A rotor, row by row in Fourier space

(a) A particle on a ring has H = (p − 1/3)² + V on 2π-periodic functions, with p = −i d/dθ and V = −cos θ − 2 cos 2θ. Enclose its lowest energy E₀.
(b) As in (a), with V = −4 cos θ − 2 cos 2θ.

Bounds are rounded outwards (lower ones down, upper ones up). Gaps and percentages come from the rounded numbers as printed.

(a) On e^(inθ), H has the diagonal dₙ = (n − 1/3)², with −1/2 at distance 1 and −1 at distance 2. For weights wₙ > 0, 2|ab| ≤ ta² + b²/t with t = wₘ/wₙ on each link shows that H ≥ E if (dₙ − E)wₙ ≥ Σ|Hₙₘ|wₘ, summed over m ≠ n, in every row. Start from w = 1 and raise the weights to the least integers that work.

For E = −3/2 the weights are 2, 3, 5, 4, 2 at n = −2, …, 2:
  n = −2: (125/18)·2 = 125/9 ≥ (1/2)(1 + 3) + (1 + 5) = 8
  n = −1: (59/18)·3 = 59/6 ≥ (1/2)(2 + 5) + (1 + 4) = 17/2
  n = 0: (29/18)·5 = 145/18 ≥ (1/2)(3 + 4) + (2 + 2) = 15/2
  n = 1: (35/18)·4 = 70/9 ≥ (1/2)(5 + 2) + (3 + 1) = 15/2
  n = 2: (77/18)·2 = 77/9 ≥ (1/2)(4 + 1) + (5 + 1) = 17/2
Further out w = 1, the left side is at least 155/18 and the right at most 13/2. So E₀ ≥ −3/2 = −1.5.

For E = −6/5 the weights are 2, 6, 15, 28, 24, 11, 4 at n = −3, …, 3:
  n = −3: (554/45)·2 = 1108/45 ≥ (1/2)(1 + 6) + (1 + 15) = 39/2
  n = −2: (299/45)·6 = 598/15 ≥ (1/2)(2 + 15) + (1 + 28) = 75/2
  n = −1: (134/45)·15 = 134/3 ≥ (1/2)(6 + 28) + (2 + 24) = 43
  n = 0: (59/45)·28 = 1652/45 ≥ (1/2)(15 + 24) + (6 + 11) = 73/2
  n = 1: (74/45)·24 = 592/15 ≥ (1/2)(28 + 11) + (15 + 4) = 77/2
  n = 2: (179/45)·11 = 1969/45 ≥ (1/2)(24 + 4) + (28 + 1) = 43
  n = 3: (374/45)·4 = 1496/45 ≥ (1/2)(11 + 1) + (24 + 1) = 31
Further out w = 1, the left side is at least 659/45 and the right at most 29/2. So E₀ ≥ −6/5 = −1.2.

The amplitudes 1, 3, 7, 13, 11, 5, 2 from n = −3 give E₀ ≤ [100/9 + 49 + 784/9 + 169/9 + 484/9 + 625/9 + 256/9 − (3 + 21 + 91 + 143 + 55 + 10) − 2(7 + 39 + 77 + 65 + 22)]/(1 + 9 + 49 + 169 + 121 + 25 + 4) = −638/567 < −1.125.

So −1.200 ≤ E₀ ≤ −1.125, a gap of 4.0% of the zero-point energy (1.86). Numerically (uncertified) E₀ ≈ −1.1433. On the same scale the lower bounds −1.500 and −1.200 miss it by 19% and 3.0%, and the upper by 0.98%.

(b) On e^(inθ), H has the diagonal dₙ = (n − 1/3)², with −2 at distance 1 and −1 at distance 2.

For E = −4 the weights are 2, 4, 7, 10, 9, 5, 2 at n = −3, …, 3:
  n = −3: (136/9)·2 = 272/9 ≥ 2(1 + 4) + (1 + 7) = 18
  n = −2: (85/9)·4 = 340/9 ≥ 2(2 + 7) + (1 + 10) = 29
  n = −1: (52/9)·7 = 364/9 ≥ 2(4 + 10) + (2 + 9) = 39
  n = 0: (37/9)·10 = 370/9 ≥ 2(7 + 9) + (4 + 5) = 41
  n = 1: (40/9)·9 = 40 ≥ 2(10 + 5) + (7 + 2) = 39
  n = 2: (61/9)·5 = 305/9 ≥ 2(9 + 2) + (10 + 1) = 33
  n = 3: (100/9)·2 = 200/9 ≥ 2(5 + 1) + (9 + 1) = 22
Further out w = 1, the left side is at least 157/9 and the right at most 12. So E₀ ≥ −4.

For E = −19/5 the weights are 2, 4, 12, 27, 42, 38, 21, 8, 3 at n = −4, …, 4:
  n = −4: (1016/45)·2 = 2032/45 ≥ 2(1 + 4) + (1 + 12) = 23
  n = −3: (671/45)·4 = 2684/45 ≥ 2(2 + 12) + (1 + 27) = 56
  n = −2: (416/45)·12 = 1664/15 ≥ 2(4 + 27) + (2 + 42) = 106
  n = −1: (251/45)·27 = 753/5 ≥ 2(12 + 42) + (4 + 38) = 150
  n = 0: (176/45)·42 = 2464/15 ≥ 2(27 + 38) + (12 + 21) = 163
  n = 1: (191/45)·38 = 7258/45 ≥ 2(42 + 21) + (27 + 8) = 161
  n = 2: (296/45)·21 = 2072/15 ≥ 2(38 + 8) + (42 + 3) = 137
  n = 3: (491/45)·8 = 3928/45 ≥ 2(21 + 3) + (38 + 1) = 87
  n = 4: (776/45)·3 = 776/15 ≥ 2(8 + 1) + (21 + 1) = 40
Further out w = 1, the left side is at least 1151/45 and the right at most 17. So E₀ ≥ −19/5 = −3.8.

The amplitudes 1, 3, 7, 11, 10, 5, 2, 1 from n = −3 give E₀ ≤ [100/9 + 49 + 784/9 + 121/9 + 400/9 + 625/9 + 256/9 + 121/9 − 4(3 + 21 + 77 + 110 + 50 + 10 + 2) − 2(7 + 33 + 70 + 55 + 20 + 5)]/(1 + 9 + 49 + 121 + 100 + 25 + 4 + 1) = −1040/279 < −3.727.

So −3.800 ≤ E₀ ≤ −3.727, a gap of 3.2% of the zero-point energy (2.25). Numerically (uncertified) E₀ ≈ −3.7500. On the same scale the lower bounds −4.000 and −3.800 miss it by 11% and 2.2%, and the upper by 1.0%.